A ladder of bounds on the lowest ¹A₁, ³B₂ and ¹B₂ levels of Li₂⁴⁺ beside a charge −1/2 (isosceles triangle with apex angle 120°, R = 1.25 bohr)

Two electrons move in the continuum around fixed point charges: Li(1) and Li(2) are each a distance R from X, at an angle of 120°, where R = 1.25. In atomic units Ĥ = h₁ + h₂ + 1/r₁₂, with h = −∇²/2 − 3/r_Li(1) + (1/2)/r_X − 3/r_Li(2). Energies omit the Coulomb energy among the centres, −2·(3/2)/1.25 + 9/2.165 ≈ 1.757. The point group is C2v, with Li(1) at (0, 1.08, −0.05), X at (0, 0, 0.58) and Li(2) at (0, −1.08, −0.05). In each of the sectors ¹A₁ (totally symmetric), ³B₂ (transforming like y) and ¹B₂, the levels are E₀ ≤ E₁ ≤ …, with each multiplet counted once. Enclose E₀.

Bounds are rounded outwards (lower ones and ρ down, upper ones up). Percentage gaps come from the printed numbers.

The simplest bound drops the negative charge, which only repels the electrons, and unites the other centres. With the hydrogen-like g_A = −∇²/2 − 6/r_A, h ≥ (1/2)g_Li(1) + (1/2)g_Li(2), so dropping the electrons' own repulsion and filling each g's shells gives at least −36 for singlets (1s²) and −22.5 for triplets (1s 2s). The states of h below −1.09 are counted by the eigenvalues above 1 of its Birman–Schwinger kernel. Expanding that in 1518 Sturmians, with a bound on the rest, shows that eigenvalue number 16 is at most 0.975, so there are only 15: 7×a₁ + 4×b₂ + 3×b₁ + a₂. Gaussian orbitals |i⟩ approximate those, and 3×a₁ + a₂ + 3×b₂ + b₁ more allow for correlation. Bounds on their residuals prove h ≥ Σ eᵢ|i⟩⟨i| − 1.09(1 − P), where P projects on all 23. These are the main ones used below, with their radius about the centre of |charge|, their mean inverse distance from each kind of centre (which shows where they sit) and their e:

orbital | √⟨r²⟩ | ⟨1/r_Li(1)⟩ | ⟨1/r_X⟩ | e
1a₁ | 1.20 | 1.70 | 0.82 | −5.546
1b₂ | 1.23 | 1.76 | 0.79 | −5.437
2a₁ | 1.47 | 0.80 | 0.71 | −2.381
3a₁ | 1.7 | 0.67 | 0.89 | −2.147
4a₁ | 2.4 | 0.57 | 0.50 | −1.908

¹A₁ has 10·11/2 (a₁⊗a₁) + 7·8/2 (b₂⊗b₂) + 4·5/2 (b₁⊗b₁) + 2·3/2 (a₂⊗a₂) = 96 configurations. ³B₂ has 10·7 (a₁⊗b₂) + 4·2 (b₁⊗a₂) = 78 configurations. ¹B₂ has 10·7 (a₁⊗b₂) + 4·2 (b₁⊗a₂) = 78 configurations. Without repulsion a configuration has its bare energy, the sum of its e. A state with an electron outside P is only known to lie above −5.546 − 1.09 = −6.636, a ceiling on every bound from these orbitals. Bazley's projection restores part of the repulsion: by Cauchy–Schwarz, 1/r₁₂ is at least the operator that is (Q r₁₂ Q)⁻¹ on a set Q of configurations and 0 elsewhere, so that replacement lowers every level.

Alone in Q, a configuration is lifted by 1/⟨r₁₂⟩, which is less than its true ⟨1/r₁₂⟩, while the others stay at their bare energies. The lowest few are:

sector | configuration | bare | ⟨r₁₂⟩ | bare + 1/⟨r₁₂⟩ | ⟨1/r₁₂⟩
¹A₁ | (1a₁)² | −5.546 − 5.546 = −11.092 | 1.468 | −10.41 | 1.15
¹A₁ | (1b₂)² | −5.437 − 5.437 = −10.874 | 1.491 | −10.20 | 1.19
¹A₁ | 1a₁ 2a₁ | −5.546 − 2.381 = −7.927 | 1.694 | −7.34 | 0.811
¹A₁ | 1a₁ 3a₁ | −5.546 − 2.147 = −7.693 | 1.908 | −7.17 | 0.688
³B₂ | 1a₁ 1b₂ | −5.546 − 5.437 = −10.983 | 2.229 | −10.53 | 0.471
³B₂ | 1b₂ 2a₁ | −5.437 − 2.381 = −7.818 | 1.799 | −7.26 | 0.665
³B₂ | 1b₂ 3a₁ | −5.437 − 2.147 = −7.584 | 1.985 | −7.08 | 0.607
³B₂ | 1b₂ 4a₁ | −5.437 − 1.908 = −7.345 | 2.504 | −6.95 | 0.501
¹B₂ | 1a₁ 1b₂ | −5.546 − 5.437 = −10.983 | 0.7314 | −9.62 | 1.87
¹B₂ | 1b₂ 2a₁ | −5.437 − 2.381 = −7.818 | 1.700 | −7.23 | 0.793
¹B₂ | 1b₂ 3a₁ | −5.437 − 2.147 = −7.584 | 1.943 | −7.07 | 0.674
¹B₂ | 1b₂ 4a₁ | −5.437 − 1.908 = −7.345 | 2.476 | −6.94 | 0.558

With Q made of all configurations of the lowest orbitals (11 s in all), each sector's first two levels are bounded as follows:

orbitals | size of Q in ¹A₁ | E₀ ≥ | E₁ ≥ | size of Q in ³B₂ | E₀ ≥ | E₁ ≥ | size of Q in ¹B₂ | E₀ ≥ | E₁ ≥
1 | 1 | −10.874 | −10.411 | 0 | −10.983 | −7.818 | 0 | −10.983 | −7.818
2 | 2 | −10.546 | −9.604 | 1 | −10.535 | −7.818 | 1 | −9.616 | −7.818
3 | 4 | −10.543 | −9.583 | 2 | −10.531 | −7.584 | 2 | −9.598 | −7.584
4 | 5 | −10.543 | −9.582 | 2 | −10.531 | −7.584 | 2 | −9.598 | −7.584
6 | 12 | −10.537 | −9.570 | 4 | −10.526 | −7.339 | 4 | −9.587 | −7.339
9 | 18 | −10.537 | −9.552 | 13 | −10.525 | −7.255 | 13 | −9.567 | −7.223
15 | 45 | −10.536 | −9.543 | 31 | −10.524 | −7.243 | 31 | −9.559 | −7.209
19 | 66 | −10.530 | −9.494 | 54 | −10.518 | −7.236 | 54 | −9.515 | −7.205
23 | 96 | −10.528 | −9.406 | 78 | −10.517 | −7.221 | 78 | −9.420 | −7.183

For a normalized ψ of K symmetrized correlated Gaussians, λ = ⟨Ĥ⟩ is an upper bound and r = (Ĥ − λ)ψ is the residual. If λ < ρ ≤ E₁, then (Ĥ − E₀)(Ĥ − ρ) ≥ 0, which gives Temple's E₀ ≥ λ − ‖r‖²/(ρ − λ). Even with half its kinetic energy, h is certified to stay above −11.6. So with T the electrons' kinetic energy and any s > 0, Ĥ + c ≥ (T + s)/2 for c = 23.2 + s/2. Dividing the product by Ĥ + c discounts the residual's short wavelengths, and gives the weighted bound E₀ ≥ λ − μ(ρ + c)/(ρ − λ) for a certified μ ≥ 2⟨r|(T + s)⁻¹|r⟩. Both norms are rounded up far enough to cover the rounding of λ.

¹A₁ has ρ = −9.406, s = 5 and c = 25.7:

K | λ | ‖r‖² | μ | Temple's bound | weighted bound | seconds
2 | −10.320 | 43.7 | 0.429 | −58.2 | −17.968 | 0.08
4 | −10.472 | 29.3 | 0.109 | −38.0 | −12.139 | 0.2
8 | −10.516 | 13.7 | 0.0147 | −22.9 | −10.732 | 0.3
16 | −10.5219 | 6.55 | 0.00268 | −16.40 | −10.5611 | 0.8
32 | −10.52291 | 3.02 | 0.000324 | −13.23 | −10.52764 | 2.0
64 | −10.523035 | 0.895 | 3.03×10⁻⁵ | −11.325 | −10.523477 | 5.2
128 | −10.5230456 | 0.435 | 3.19×10⁻⁶ | −10.913 | −10.5230922 | 17

In the last row ρ − λ = 1.1170456, so the weighted bound subtracts 3.19×10⁻⁶·16.294/1.1170456 ≤ 0.0000466.

³B₂ has ρ = −7.221, s = 5 and c = 25.7:

K | λ | ‖r‖² | μ | Temple's bound | weighted bound | seconds
2 | −10.318 | 43.7 | 0.424 | −24.5 | −12.848 | 0.1
4 | −10.468 | 29.2 | 0.106 | −19.47 | −11.072 | 0.2
8 | −10.5090 | 9.29 | 0.00832 | −13.34 | −10.5558 | 0.5
16 | −10.51229 | 4.32 | 0.00110 | −11.83 | −10.51847 | 0.9
32 | −10.512706 | 1.98 | 0.000147 | −11.115 | −10.513532 | 2.0
64 | −10.5127617 | 0.860 | 1.33×10⁻⁵ | −10.775 | −10.5128364 | 5.6
128 | −10.51276614 | 0.433 | 1.58×10⁻⁶ | −10.645 | −10.51277501 | 20

In the last row ρ − λ = 3.29176614, so the weighted bound subtracts 1.58×10⁻⁶·18.479/3.29176614 ≤ 0.00000887.

¹B₂ has ρ = −7.183, s = 5 and c = 25.7:

K | λ | ‖r‖² | μ | Temple's bound | weighted bound | seconds
4 | −9.217 | 23.0 | 0.109 | −20.6 | −10.210 | 0.3
8 | −9.254 | 13.2 | 0.0260 | −15.63 | −9.487 | 0.6
16 | −9.2645 | 6.44 | 0.00522 | −12.36 | −9.3110 | 0.9
32 | −9.26635 | 1.81 | 0.000712 | −10.136 | −9.27268 | 1.9
64 | −9.266654 | 1.06 | 6.66×10⁻⁵ | −9.776 | −9.267246 | 5.9
128 | −9.2666774 | 0.487 | 7.59×10⁻⁶ | −9.501 | −9.2667449 | 20
256 | −9.2666796 | 0.282 | 1.91×10⁻⁶ | −9.403 | −9.2666966 | 72

In the last row ρ − λ = 2.0836796, so the weighted bound subtracts 1.91×10⁻⁶·18.517/2.0836796 ≤ 0.0000170.

Here are the lower bounds together. In brackets is each one's gap to the best upper bound, relative to the ionization energy (the ion's ground energy, from a separate trial function, less this level's upper bound: −5.545 + 10.523 = 4.978 for ¹A₁, −5.545 + 10.512 = 4.967 for ³B₂, −5.545 + 9.266 = 3.721 for ¹B₂).

method | ¹A₁ | ³B₂ | ¹B₂
united positive centres | −36 (512%) | −22.5 (241%) | −36 (718%)
bare | −11.092 (11%) | −10.983 (9.5%) | −10.983 (46%)
Bazley, one configuration | −10.874 (7.1%) | −10.535 (0.45%) | −9.616 (9.4%)
Bazley, 23 orbitals | −10.528 (0.10%) | −10.517 (0.085%) | −9.420 (4.1%)
Temple | −10.913 (7.8%) | −10.645 (2.7%) | −9.403 (3.7%)
weighted | −10.5230922 (0.00094%) | −10.51277501 (0.00018%) | −9.2666966 (0.00046%)
E₀ ∈ | [−10.5230922, −10.5230456] | [−10.51277501, −10.51276614] | [−9.2666966, −9.2666796]

³B₂ − ¹A₁ is in [0.01027059, 0.01032606], and the first row whose bound on ³B₂ proves that order is "Bazley, 23 orbitals". ¹B₂ − ¹A₁ is in [1.2563490, 1.2564126], and the first row whose bound on ¹B₂ proves that order is "Bazley, one configuration". The lowest triplet is ³B₂, as the same methods give ³A₁ ≥ −7.323, ³B₁ ≥ −7.264 and ³A₂ ≥ −7.164. The last trial functions have these means, which are not bounds (Σ runs over the electrons, and equivalent centres are averaged):

state | kinetic energy | r₁₂ | 1/r₁₂ | Σ1/r_Li(1) | Σ1/r_X
¹A₁ | 8.899 | 2.24 | 0.475 | 3.450 | 1.602
³B₂ | 8.999 | 2.25 | 0.465 | 3.462 | 1.596
¹B₂ | 7.280 | 0.868 | 1.560 | 3.152 | 1.609